H in a slab of width 3.3 and in an electric field of 0.8: a lower bound from the local energy, built term by term

An electron moves at distance r from a nucleus of charge 1 fixed at the origin. An electric field of 0.8 is parallel to z. A hard wall confines it to −0.3 ≤ z ≤ 3. E is the ground-state energy. In atomic units
  H = −∇²/2 + V, with V = 4z/5 − 1/r.
A large variational calculation gives E ≈ 0.856683 (computed). The task is to prove a lower bound without a basis set.

The configurations are |z| ≤ r with −0.3 ≤ z ≤ 3. The lowest state is unique and has no nodes, so it is a function of r and z. With Δ = ∇²,
  |∇r|² = 1, |∇z|² = 1, ∇r·∇z = z/r, Δr = 2/r, Δz = 0.

The local energy of φ = exp(−S) is
  W = Hφ/φ = V + ΔS/2 − |∇S|²/2.
For any state ψ of this form, integration by parts gives ⟨ψ|H − W|ψ⟩ = ∫|∇ψ − ψ∇φ/φ|²/2 ≥ 0, so E ≥ inf W (Barta's inequality). Here S must be finite inside the region. It may have cusps, but no kink across a surface, which would add a delta function to W. W is concave in the coefficients of S, so optimizing them is a convex problem with one constraint for each configuration, and only a few constraints are active. Adding a multiple of f to S changes W at the rate Δf/2 − ∇S·∇f. It can raise the best bound by at most its coefficient times the sum of these rates, weighted by the active constraints' Lagrange multipliers. Limits are for ε → 0⁺. Where W diverges, the constraint is that its leading coefficient is not negative, and the rates are those of that coefficient. The rates use the printed coefficients. Multipliers and optimized values are only computed. The multipliers add up to 1, apart from those where W diverges, and negligible ones are left out. “Proved” means that W ≥ the bound, with its denominators cleared, was verified rigorously for all configurations by Bernstein subdivision. Proved bounds are rounded down, and the gaps and their percentages come from the bounds and E as printed.

Start with S = αr + βz + γ ln(0.3 + z) + δ ln(3 − z), for which
  W = (α − 1)/r − α²/2 + 4z/5 − δ/(2(3 − z)²) − γ/(2(0.3 + z)²) − (β − δ/(3 − z) + γ/(0.3 + z))²/2 − αz(β − δ/(3 − z) + γ/(0.3 + z))/r.
With δ = −0.6, γ = −0.77, β = 0.4 and α = 1.03, E ≥ 0.45 is proved, which leaves a gap of 0.41 to the computed E.
At the optimum, the active constraints are:
  (1) r = 1/ε + 0.6, z = 0.6 (far away, at 90° to +z): W → −α²/2 − β²/2 − 10βγ/9 + 5βδ/12 − 50γ²/81 + 25γδ/54 − 25δ²/288 − 50γ/81 − 25δ/288 + 12/25, multiplier 0.601
  (2) r = 1.24, z = 1.24 (along +z): multiplier 0.31
  (3) r = 0.07, z = −0.07 (along −z): multiplier 0.08
  (4) r = 2.6, z = 2.6 (along +z): multiplier 0.009
Constraint (1) lies on r = 1/ε + z, where
  W → −α²/2 + 4z/5 − δ/(2(3 − z)²) − γ/(2(0.3 + z)²) − (β − δ/(3 − z) + γ/(0.3 + z))²/2.

Each new term comes from a scan of simple ones, with constants sized from the variational wave function. Every candidate in turn is added, with all the coefficients roughly optimized, and one is picked by how much of the gap it closes, with a penalty for a long Δf. The other candidates shown are sampled afterwards, favouring those that gain, but leaving out any that beat it or nearly tie. Pairs of the candidates shown are tried too, though some may be skipped. A pair is kept only if it looks clearly better than those tried that include the term picked and have no tiny coefficient. The search also tries dropping a term that it added earlier, or changing any constant in it. These tries are reported only when they are adopted.

Round 1. About 55 candidates are tried for a term ηf, including these:
  f = z³/(5 + r)³, Δf = 6z/(5 + r)³ − 24z³/(r(5 + r)⁴) + 12z³/(5 + r)⁵.
  f = 1/(1 + r + z), Δf = −2/(r(1 + r + z)²) + 4/(1 + r + z)³ + 4z/(r(1 + r + z)³).
  f = z⁴/(2 + r)², Δf = 12z²/(2 + r)² − 20z⁴/(r(2 + r)³) + 6z⁴/(2 + r)⁴.
  f = z², Δf = 2.
  f = z/(0.5 + r), Δf = 2z/(0.5 + r)³ − 4z/(r(0.5 + r)²).
  f = 1/(3 + r − z), Δf = −2/(r(3 + r − z)²) + 4/(3 + r − z)³ − 4z/(r(3 + r − z)³).
With all the coefficients optimized again:
  f | rates at (1), (2), (3), (4) | weighted sum | best η | bound
  z³/(5 + r)³ | 0, −0.015, −0.0011, −0.083 | −0.0055 | −7.1 | 0.50
  1/(1 + r + z) | 0, 0.24, −14, 0.15 | −1.0 | −0.42 | 0.65
  z⁴/(2 + r)² | 0, −0.36, 0.0053, −5.9 | −0.16 | −0.21 | 0.49
  z² | 1.25, −2.15, 0.470, −12.9 | 0.0063 | no gain (meaning under about 1% of what is left to gain)
  z/(0.5 + r) | 0, −0.64, 12, −0.26 | 0.76 | 0.18 | 0.54
  1/(3 + r − z) | 0, −0.090, −0.55, −0.043 | −0.072 | −0.76 | 0.51
Keep 1/(1 + r + z), so that S = αr + βz + γ ln(0.3 + z) + δ ln(3 − z) + η/(1 + r + z).
With η = −0.4, δ = −0.8, γ = −0.92, β = 0.2 and α = 0.83, E ≥ 0.63 is proved, which leaves a gap of 0.23.
At the optimum, the active constraints are:
  (1) r = 0.8, z = 0.8 (along +z): multiplier 0.602
  (2) r = 1/ε + 0.47, z = 0.47 (far away, at 90° to +z): multiplier 0.37
  (3) r = 0.16, z = −0.16 (along −z): multiplier 0.02
  (4) r = 2.76, z = 2.76 (along +z): multiplier 0.008
Constraint (1) lies on r = z, where
  W = (α − 1)/z + 4z/5 − η/(z(1 + 2z)²) + 4η/(1 + 2z)³ − δ/(2(3 − z)²) − γ/(2(0.3 + z)²) − (α + β − 2η/(1 + 2z)² − δ/(3 − z) + γ/(0.3 + z))²/2.

Round 2. About 55 candidates are tried for a term ζf, including these:
  f = z⁴/(0.5 + r), Δf = 12z²/(0.5 + r) − 10z⁴/(r(0.5 + r)²) + 2z⁴/(0.5 + r)³.
  f = z⁴/(5 + r), Δf = 12z²/(5 + r) − 10z⁴/(r(5 + r)²) + 2z⁴/(5 + r)³.
  f = z³/r², Δf = 6z/r² − 10z³/r⁴.
  f = z/(10 + r²), Δf = 8r²z/(10 + r²)³ − 10z/(10 + r²)².
  f = ln(0.3 + z²), Δf = 2/(0.3 + z²) − 4z²/(0.3 + z²)².
With all the coefficients optimized again:
  f | rates at (1), (2), (3), (4) | weighted sum | best ζ | bound
  z⁴/(0.5 + r) | 0.72, 0, 0.026, −77 | −0.18 | no gain
  z⁴/(5 + r) | 0.36, 0, 0.0071, −36 | −0.071 | no gain
  z³/r² | −3.2, 0, 19, −4.8 | −1.6 | −0.0085 | 0.655
  z/(10 + r²) | −0.089, 0, 0.70, −0.060 | −0.040 | −6.7 | 0.701
  ln(0.3 + z²) | −1.5, 1.5, −4.2, −3.0 | −0.46 | −0.11 | 0.679
Keep z/(10 + r²), so that S = αr + βz + γ ln(0.3 + z) + δ ln(3 − z) + η/(1 + r + z) + ζz/(10 + r²).
With ζ = −7, η = −0.6, δ = −0.5, γ = −0.94, β = 0.9 and α = 0.7, E ≥ 0.697 is proved, which leaves a gap of 0.16.
At the optimum, the active constraints are:
  (1) r = 2.25, z = 0.69 (at 72° to +z): multiplier 0.67
  (2) r = 0.56, z = 0.56 (along +z): multiplier 0.22
  (3) r = 1, z = 0.5 (at 60° to +z): multiplier 0.06
  (4) r = 2.6, z = 2.6 (along +z): multiplier 0.03
  (5) r = 0.19, z = −0.19 (along −z): multiplier 0.02
Constraint (5) lies on r = −z, where
  W = −(α − η − 1)/z + 4z/5 − 5ζz/(10 + z²)² + 4ζz³/(10 + z²)³ − δ/(2(3 − z)²) − γ/(2(0.3 + z)²) − (α − β − ζ/(10 + z²) + 2ζz²/(10 + z²)² + δ/(3 − z) − γ/(0.3 + z))²/2.

Round 3. Try other constants in the term 1/(1 + r + z), written as 1/(k + r + z):
  k = 0.2: 0.742
  k = 0.5: 0.726
  k = 3: 0.652
  k = 5: 0.627
Keep k = 0.2, so that S = αr + βz + γ ln(0.3 + z) + δ ln(3 − z) + η/(0.2 + r + z) + ζz/(10 + r²).
With ζ = −2.4, η = −0.05, δ = −0.67, γ = −0.989, β = 0.55 and α = 0.776, E ≥ 0.741 is proved, which leaves a gap of 0.12.
At the optimum, the active constraints are:
  (1) r = 2.29, z = 0.67 (at 73° to +z): multiplier 0.828
  (2) r = 0.76, z = 0.76 (along +z): multiplier 0.11
  (3) r = 0.13, z = 0.13 (along +z): multiplier 0.03
  (4) r = 2.64, z = 2.64 (along +z): multiplier 0.03
  (5) r = 0.26, z = −0.26 (along −z): multiplier 0.002

Round 4. About 55 candidates are tried for a term κf, including these:
  f = ln(3 + z²), Δf = 2/(3 + z²) − 4z²/(3 + z²)².
  f = z/(0.5 + r).
  f = z².
  f = z²/r, Δf = 2/r − 4z²/r³.
  f = z²/(5 + r)², Δf = 2/(5 + r)² − 12z²/(r(5 + r)³) + 6z²/(5 + r)⁴.
With all the coefficients optimized again:
  f | rates at (1), (2), (3), (4), (5) | weighted sum | best κ | bound
  ln(3 + z²) | 0.25, −0.033, 0.37, −1.5, −3.9 | 0.16 | 0.39 | 0.788
  z/(0.5 + r) | 0.052, −1.0, −3.9, −0.26, 24 | −0.14 | −0.035 | 0.745
  z² | 1.1, 0.20, 1.1, −14, −12 | 0.52 | 0.12 | 0.786
  z²/r | 0.48, −1.8, −7.2, −3.2, −29 | −0.17 | no gain
  z²/(5 + r)² | 0.020, −0.013, 0.037, −0.18, −0.42 | 0.01 | 3.4 | 0.762
Keep ln(3 + z²), so that S = αr + βz + γ ln(0.3 + z) + δ ln(3 − z) + η/(0.2 + r + z) + ζz/(10 + r²) + κ ln(3 + z²).
With κ = 0.4, ζ = −2.5, η = −0.12, δ = −0.59, γ = −0.98, β = 0.37 and α = 0.82, E ≥ 0.786 is proved, which leaves a gap of 0.071.
At the optimum, the active constraints are:
  (1) r = 2.81, z = 0.72 (at 75° to +z): multiplier 0.5096
  (2) r = 1.2, z = 1.2 (along +z): multiplier 0.33
  (3) r = 0.32, z = 0.03 (at 85° to +z): multiplier 0.14
  (4) r = 2.55, z = 2.55 (along +z): multiplier 0.02
  (5) r = 0.27, z = −0.27 (along −z): multiplier 0.0004

Round 5. About 55 candidates are tried for a term νf, including these:
  f = z³/(0.5 + r)³, Δf = 6z/(0.5 + r)³ − 24z³/(r(0.5 + r)⁴) + 12z³/(0.5 + r)⁵.
  f = 1/(1 + r + z).
  f = z⁴/(2 + r)².
  f = z³/(0.5 + r), Δf = 6z/(0.5 + r) − 8z³/(r(0.5 + r)²) + 2z³/(0.5 + r)³.
  f = z²/(2 + r)², Δf = 2/(2 + r)² − 12z²/(r(2 + r)³) + 6z²/(2 + r)⁴.
  f = r² − z², Δf = 4. It makes ε²W → −2ν² at r = 1/ε, z = 0, so ν = 0.
  f = z⁴/(0.5 + r)², Δf = 12z²/(0.5 + r)² − 20z⁴/(r(0.5 + r)³) + 6z⁴/(0.5 + r)⁴.
With all the coefficients optimized again:
  f | rates at (1), (2), (3), (4), (5) | weighted sum | best ν | bound
  z³/(0.5 + r)³ | 0.063, −0.85, 0.17, −0.52, 11 | −0.23 | −0.064 | 0.798
  1/(1 + r + z) | 0.044, 0.19, −1.4, 0.13, −3.7 | −0.11 | −0.26 | 0.806
  z⁴/(2 + r)² | 0.14, −0.15, 0.0010, −5.0, −0.41 | −0.078 | −0.099 | 0.793
  z³/(0.5 + r) | 0.68, −1.4, 0.12, −11, 7.7 | −0.32 | −0.032 | 0.794
  z²/(2 + r)² | 0.048, −0.22, 0.21, −0.32, −3.0 | −0.026 | −0.48 | 0.797
  z⁴/(0.5 + r)² | 0.29, −1.3, 0.0083, −9.9, −3.3 | −0.48 | −0.023 | 0.796
Keep 1/(1 + r + z), so that S = αr + βz + γ ln(0.3 + z) + δ ln(3 − z) + η/(0.2 + r + z) + ζz/(10 + r²) + κ ln(3 + z²) + ν/(1 + r + z).
With ν = −0.26, κ = 0.48, ζ = −4, η = −0.06, δ = −0.54, γ = −0.966, β = 0.46 and α = 0.75, E ≥ 0.804 is proved, which leaves a gap of 0.053.

So far, S = 0.75r + 0.46z − 0.966 ln(0.3 + z) − 0.54 ln(3 − z) − 0.06/(0.2 + r + z) − 4z/(10 + r²) + 0.48 ln(3 + z²) − 0.26/(1 + r + z)
gives E ≥ 0.804. The gap is 13% of the first one. Optimized, all the terms give 0.806, and leaving out one that was added earlier would give:
  without 1/(0.2 + r + z): 0.769
  without z/(10 + r²): 0.742
  without ln(3 + z²): 0.744

The search went further. Those steps are left out, as each gained little or was not proved, but they did lead to a better bound. The best one proved is E ≥ 0.819, which leaves a gap of 0.038, and comes from
  S = 0.694r + 0.36z − 0.97 ln(0.3 + z) − 0.37 ln(3 − z) − 0.06/(0.2 + r + z) − 2.3z/(10 + r²) + 0.38 ln(3 + z²) − 0.26/(1 + r + z) + 0.13 ln(3 + r² − z²) + 0.08z².